Inner projections for two charged anyons with statistics parameter 3/4 in a trap

Two anyons in a plane gain the phase exp(iπα), α = 3/4, on exchange, and their wavefunction vanishes at contact. They have H = ½(p₁² + p₂² + r₁² + r₂²) + V in oscillator units, with V = 10/r at distance r. E is the lowest level with relative angular momentum −2 + α and an unexcited centre of mass.

Bounds are rounded outwards (lower ones down, upper ones up). Gaps come from the printed numbers.

Write the state as f(r) times the free r^(5/4) exp(−r²/4). On f, H = 13/4 + K + V, and means ⟨…⟩ have the weight r^(7/2) exp(−r²/2). Here Krᵏ = k rᵏ − k(k + 5/2) rᵏ⁻², so Kr = −(7/2)/r + r and Kr² = −9 + 2r². Its levels are 0, 2, 4, 6, … ⟨Krᵏ⟩ = 0 and ⟨r⟩ = μ = √2 Γ(11/4)/Γ(9/4) ≈ 2.007553 give ⟨r⁻¹⟩ = (2/7)μ, ⟨r²⟩ = 9/2, ⟨r³⟩ = (11/2)μ, ⟨r⁴⟩ = 117/4 and ⟨r⁵⟩ = (165/4)μ.

Schwarz's inequality gives V ≥ |g⟩⟨g|/⟨g²/V⟩ for any g. Choosing g = (K − ε)f makes this weaker repulsion solvable: it lifts as many of K's levels above ε as the quadratic form G = ⟨fg⟩ + ⟨g²/V⟩ has negative directions. Try f = 1 + (20/7)r, with Kf = −10/r + (20/7)r and 1/V = r/10:
⟨f²⟩ = ⟨1 + (40/7)r + (400/49)r²⟩ = 1 + (40/7)μ + 1800/49 = 1849/49 + (40/7)μ
⟨f Kf⟩ = ⟨−10/r − 200/7 + (20/7)r + (400/49)r²⟩ = −(20/7)μ − 200/7 + (20/7)μ + 1800/49 = 400/49
⟨rf²⟩ = ⟨r + (40/7)r² + (400/49)r³⟩ = μ + 180/7 + (2200/49)μ = 180/7 + (2249/49)μ
⟨rf Kf⟩ = ⟨−10 − (200/7)r + (20/7)r² + (400/49)r³⟩ = −10 − (200/7)μ + 90/7 + (2200/49)μ = 20/7 + (800/49)μ
⟨r(Kf)²⟩ = ⟨100/r − (400/7)r + (400/49)r³⟩ = (200/7)μ − (400/7)μ + (2200/49)μ = (800/49)μ.
So G ≈ 11.441 − 56.333ε + 11.786ε², negative from 0.213 to 4.567. K's next level is 2, so this proves only E − 13/4 ≥ 2. This f has the exact cusp, so (K + V)f = 200/7 + (20/7)r, with mean 4.77425 and variance 1.20. Temple's bound would need a mean below the free level 2.

At ε = 3.99, two levels must be lifted:
f = 1 + 0.13r − 0.19r²
g = −0.455/r − 2.28 − 0.3887r + 0.3781r²
⟨fg⟩ ≈ −1.122
⟨g²/V⟩ ≈ 0.5640;
f = 1 + 0.13r − 1.1r²
g = −0.455/r + 5.91 − 0.3887r + 2.189r²
⟨fg⟩ ≈ ⟨−0.455/r + 5.8509 + 0.8801r − 4.3625r² + 0.71214r³ − 2.4079r⁴⟩ ≈ −74.84
⟨g²/V⟩ ≈ ⟨0.020703/r − 0.53781 + 3.5282r − 0.65864r² + 2.6025r³ − 0.17017r⁴ + 0.47917r⁵⟩ ≈ 67.03.
G ≈ [[−0.5580, −0.00153], [−0.00153, −7.81]] is negative definite, so E − 13/4 ≥ 3.99. Bazley's projection on 1, 2, 4, 8 and 16 of K's eigenfunctions gives 2.000, 4.000, 4.355670, 4.355673 and 4.3556791.

Building f from the first n of 1, r, r², …, with Rayleigh–Ritz in the same, encloses E − 13/4. Gaps are relative to V's shift of this level, about 4.36.
n | lower | upper | gap | time
2 | 3.99 | 4.54 | 13% | 10 ms
3 | 3.99 | 4.37 | 8.7% | 10 ms
4 | 4.35554 | 4.35585 | 0.0071% | 10 ms
6 | 4.35568435101 | 4.35568435141 | 9.2×10⁻⁹% | 20 ms
So 7.60568435101 ≤ E ≤ 7.60568435141.